Bounds on the magnetization of the symmetric periodic Anderson model on the chain at n = 2

Spin-½ electrons move on an infinite one-dimensional lattice. Each site i also has a second orbital, labelled i′. The bonds are j–(j+1). Each site has two bonds.

  H = −Σ_bonds t T_ij + Σ_sites [(U₂/2) q_i′² − v T_ii′],

with T_ij = Σ_σ (c†_iσ c_jσ + h.c.) and q_i = n_i − 1. Here t = 1, U₂ = 6 and v = 0.75. There are n = 2 electrons per site. Let m be twice the total Sᶻ per site, and e(m) the lowest energy per site at that m. How large can m be in a ground state, with and without a field term −b m?

Bounds are rounded outwards (lower ones down, upper ones up), the lines' intercepts down and trial values Φ up; a tiny safety margin can shift even round values. Percentages come from the printed numbers, and the percentage of saturation is rounded up.

Lower bounds come from Anderson's argument. In a symmetry-averaged state equivalent terms have equal means, so one cell of H − 2bSᶻ has the same mean as any cluster operator h with the same total coefficient for each type of term. That mean is at least the lowest level of h over all particle numbers. The coefficients are optimized on the sites 0 1, and then on 0 1 2, there with T_ij and S_i·S_j allowed on further pairs (S_i the spin at i), in 0.8 s a point. Upper bounds are from matrix-product states of bond dimension up to 56. The gap between the two is given relative to the energy 0.820 that the lowest trial state gains over uncorrelated sites, filled at random so as to minimize just the on-site terms. These have energy −0.621.

At m = 1/2, with sites numbered from 1 as listed, the coefficients on two sites, at b = 0.014, round to
  h = −0.75(T_11′ + T_22′)/2 − T_12 + 3(q_1′² + q_2′²)/2 − 0.028(Sᶻ_1 + Sᶻ_2)/2 − 0.028(Sᶻ_1′ + Sᶻ_2′)/2.
With 0, 1, 2, … electrons the lowest levels are about 3.00, 1.29, −0.30, −1.40, −2.126, −1.40, −0.30, 1.29, 3.00. The proved minimum gives e ≥ −2.1258 + 0.014 × 0.5 ≥ −2.119.

At m = 3/2, the coefficients on two sites, at b = 2.112, round to
  h = −0.75(T_11′ + T_22′)/2 − T_12 + 3(q_1′² + q_2′²)/2 − 4.224(Sᶻ_1 + Sᶻ_2)/2 − 4.224(Sᶻ_1′ + Sᶻ_2′)/2.
The levels are about 3.00, 0.24, −2.37, −4.223, −4.224, −4.223, −2.37, 0.24, 3.00. The proved minimum gives e ≥ −4.2241 + 2.112 × 1.5 ≥ −1.057.

The table's other lower bounds, including all those on 3 sites, come from separate certificates that are not shown. Unless stated otherwise, what follows uses the better lower bound in each row. Full polarization is m = 2. Each certificate holds at every m, as a line of slope b below e(m).
m | lower bound, 2 sites | lower bound, 3 sites | upper bound | gap | the better bound's line
0 | −2.126 | −1.571 | −1.441 | 16% | −1.571
1/2 | −2.119 | −1.571 | −1.431 | 17% | −1.571
2/3 | −2.117 | −1.571 | −1.427 | 18% | −1.571
1 | −2.112 | −1.551 | −1.408 | 17% | −1.762 + 0.211m
4/3 | −1.409 | −1.408 | −1.182 | 28% | −2.314 + 0.679m
3/2 | −1.057 | −1.056 | −0.957 | 12% | −4.223 + 2.111m
The fully polarized state is a single product state, with e(2) = 0 exactly.

Without a field, no line may lie above a trial energy at the ground state's m. Here the state with m = 0 reaches −1.441, so m ≤ (−1.441 + 2.314)/0.679 ≤ 1.29. That is 65% of saturation at most. By convexity and spin reversal e(0) is the minimum, so full polarization costs at least 0.000 + 1.441 = 1.441 and at most 0.000 + 1.571 = 1.571 per site. To beat the state with m = 3/2, saturation needs b ≥ (0.000 + 0.957)/0.5 ≥ 1.914.

In a field, m minimizes e − bm. A line a + sm and a trial value Φ of e − bm then require a + (s − b)m ≤ Φ.
  At b = 0.4 the state with m = 1 reaches −1.808, so m ≥ (−1.808 + 1.571)/(0 − 0.4) ≥ 0.59 and m ≤ (−1.808 + 4.223)/(2.111 − 0.4) ≤ 1.42.
  At b = 0.8 the state with m = 4/3 reaches −2.248, so m ≥ (−2.248 + 1.571)/(0 − 0.8) ≥ 0.84 and m ≤ (−2.248 + 4.223)/(2.111 − 0.8) ≤ 1.51.
  At b = 1.3 the state with m = 4/3 reaches −2.915, so m ≥ (−2.915 + 1.762)/(0.211 − 1.3) ≥ 1.05 and m ≤ (−2.915 + 4.223)/(2.111 − 1.3) ≤ 1.62.
  At b = 1.7 the state with m = 3/2 reaches −3.507, so m ≥ (−3.507 + 1.762)/(0.211 − 1.7) ≥ 1.17 and m ≤ (−3.507 + 4.223)/(2.111 − 1.7) ≤ 1.75.

Convexity also brackets the field that holds a given m between chords (lower limits under 0.01 are left out):
  m = 1/2: b ≤ (−1.408 + 1.571)/0.5 ≤ 0.33
  m = 2/3: b ≤ (−1.408 + 1.571)/(1/3) ≤ 0.49
  m = 1: b ≤ (−1.182 + 1.551)/(1/3) ≤ 1.11
  m = 4/3: b ≥ (−1.408 + 1.427)/(2/3) ≥ 0.02 and b ≤ (0.000 + 1.408)/(2/3) ≤ 2.12
  m = 3/2: b ≥ (−1.056 + 1.182)/(1/6) ≥ 0.75 and b ≤ (0.000 + 1.056)/0.5 ≤ 2.12